Lower bounds from smaller clusters, for charges (−2, −2, −2, +3, +3) of masses (2, 2, 1.5, 1, 1)

Five point charges move in continuous three-dimensional space, with H = Σ pᵢ²/2mᵢ + Σᵢ<ⱼ qᵢqⱼ/rᵢⱼ and ħ = 1. Particles 1 to 5 have charges −2, −2, −2, +3, +3 and masses 2, 2, 1.5, 1, 1. E is the bottom of the spectrum, at zero total momentum, with identical particles symmetric in space. Labels such as 14 name groups of particles. Bound E by splitting H.

Bounds are rounded outwards (lower ones down, upper ones up). Gaps, and percentages of them, come from the printed numbers.

If H is split into pieces, E is at least the sum of their ground energies. An attraction −g/r with kinetic energy νk²/2, where the momentum k is conjugate to the separation, has the ground energy −g²/(2ν). An isolated pair has ν = 1/mᵢ + 1/mⱼ:
attracting pairs | g | ν | energy alone
14, 15, 24, 25 | 6 | 1.5 | −12
34, 35 | 6 | 5/3 | −10.8

Drop the repulsions (12, 13, 23, 45) and divide each particle's kinetic energy equally among its attractions. Rounded down, the pairs get ν₁₄ = ν₁₅ = ν₂₄ = ν₂₅ = 7/12; ν₃₄ = ν₃₅ = 2/3, so E ≥ −½[4 × 36/(7/12) + 2 × 36/(2/3)] ≥ −177.43. Better, particle 1 gives 0.5 to 14 and 0.5 to 15; 2 gives 0.5 to 24 and 0.5 to 25; 3 gives 0.5 to 34 and 0.5 to 35; 4 gives 0.36 to 14, 0.36 to 24 and 0.28 to 34; 5 gives 0.36 to 15, 0.36 to 25 and 0.28 to 35. Then ν₁₄ = ν₁₅ = ν₂₄ = ν₂₅ = 0.61; ν₃₄ = ν₃₅ = 0.6133, and E ≥ −½[4 × 36/0.61 + 2 × 36/0.6133] ≥ −176.74.

At zero total momentum p₁ can be eliminated, and any combination Σcₙpₙ with cⱼ − cᵢ = 1 (and c₁ = 0) is conjugate to the separation of i and j. A semidefinite program picks
k₁₄ = 0.517p₂ + 0.52p₃ + p₄ + 0.385p₅, ν₁₄ = 0.933
k₁₅ = 0.517p₂ + 0.52p₃ + 0.385p₄ + p₅, ν₁₅ = 0.933
k₂₄ = −0.517p₂ + 0.003p₃ + 0.483p₄ − 0.132p₅, ν₂₄ = 0.933
k₂₅ = −0.517p₂ + 0.003p₃ − 0.132p₄ + 0.483p₅, ν₂₅ = 0.933
k₃₄ = −0.576p₃ + 0.424p₄ − 0.119p₅, ν₃₄ = 0.993
k₃₅ = −0.576p₃ − 0.119p₄ + 0.424p₅, ν₃₅ = 0.993
To three decimals, Σνk² is 0.998p₂² + 1.163p₃² + 1.498p₄² + 1.498p₅² + 0.998p₂·p₃ + 0.998p₂·p₄ + 0.998p₂·p₅ + 0.997p₃·p₄ + 0.997p₃·p₅ + 0.998p₄·p₅, and twice the kinetic energy is p₂² + 1.167p₃² + 1.5p₄² + 1.5p₅² + p₂·p₃ + p₂·p₄ + p₂·p₅ + p₃·p₄ + p₃·p₅ + p₄·p₅. Unrounded, the latter minus the former is positive semidefinite. So E ≥ −½[4 × 36/0.933 + 2 × 36/0.993] ≥ −113.43.

A triple can also keep part of a repulsion. Each takes a positive part of the kinetic form, which fixes its three ν (rounded here, with their shares of the isolated values; the rest of each is spent in triples that lack that pair). Its energy is at least inf (hφ)/φ for its Hamiltonian h and any φ > 0 (Barta). Here log φ is a polynomial of 255 terms in compactified distances, and Bernstein expansions verify the infimum. With optimized shares:
145 (and likewise 245): potential −2.64/r₁₄ − 2.64/r₁₅ + 3.06/r₄₅, with ν₁₄ = 0.5499 (37%), ν₁₅ = 0.5499 (37%), ν₄₅ = 0.0513 (2.6%). Its pair 14 alone would have −6.337, and the triple is above −6.412.
345: potential −2.4/r₃₄ − 2.4/r₃₅ + 2.88/r₄₅, with ν₃₄ = 0.5637 (34%), ν₃₅ = 0.5637 (34%), ν₄₅ = 0.0120 (0.60%). Its pair 34 alone would have −5.109, and the triple is above −5.137.
124 (and likewise 125): potential −1.74/r₁₄ − 1.74/r₂₄ + 2/r₁₂, with ν₁₄ = 0.3846 (26%), ν₂₄ = 0.3846 (26%), ν₁₂ = 0.0166 (1.7%). Its pair 14 alone would have −3.936, and the triple is above −4.056.
134 (and likewise 135, 234, 235): potential −1.62/r₁₄ − 1.8/r₃₄ + 2/r₁₃, with ν₁₄ = 0.3503 (23%), ν₃₄ = 0.4220 (25%), ν₁₃ = 0.0200 (1.7%). Its pair 34 alone would have −3.839, and the triple is above −3.864.
So E ≥ −2 × 6.412 − 5.137 − 2 × 4.056 − 4 × 3.864 ≥ −41.53.

From above, 300 correlated Gaussians give E ≤ −31.13, in ball arithmetic. Relative to that energy:
pieces | E ≥ | gap | seconds
pairs, equal shares | −177.43 | 470% | –
pairs, tuned shares | −176.74 | 468% | –
pairs, mixed momenta | −113.43 | 264% | 0.03
triples | −41.53 | 33% | 85
Thus −41.53 ≤ E ≤ −31.13, from the row for triples. Triples close 87% of the gap that pairs leave.

The rest is uncertified. The triples' own trial energies add up to −41.28, so up to about 2.4% of their gap comes from bounding them, and the rest from the splitting. With the repulsions dropped, the best triples would give about −110. In the Gaussian state the repulsion is 8.48 (12), 16.0 (13, 23) and 17.3 (45), or 51% of the pairs' gap of 82.30. Each triple's mean in that state exceeds its bound. The last column is the loss, relative to |E|, of the best splitting without that triple and its copies.
triple | mean | excess, over all copies | loss without it
145 (×2) | −5.257 | 2.310 | 43%
345 | −3.877 | 1.260 | 16%
124 (×2) | −2.943 | 2.226 | 27%
134 (×4) | −2.713 | 4.604 | 57%

The relaxations' optimal ⟨1/r⟩, beside the Gaussian state's:
pairs | coupling | pairs' optimum | triples' optimum | Gaussians
12 | +4 | dropped | 1.7 | 2.12
13, 23 | +4 | dropped | 1.5 | 2.00
14, 15, 24, 25 | −6 | 6.43 | 3.3 | 2.98
34, 35 | −6 | 6.04 | 3.0 | 2.70
45 | +9 | dropped | 1.5 | 1.92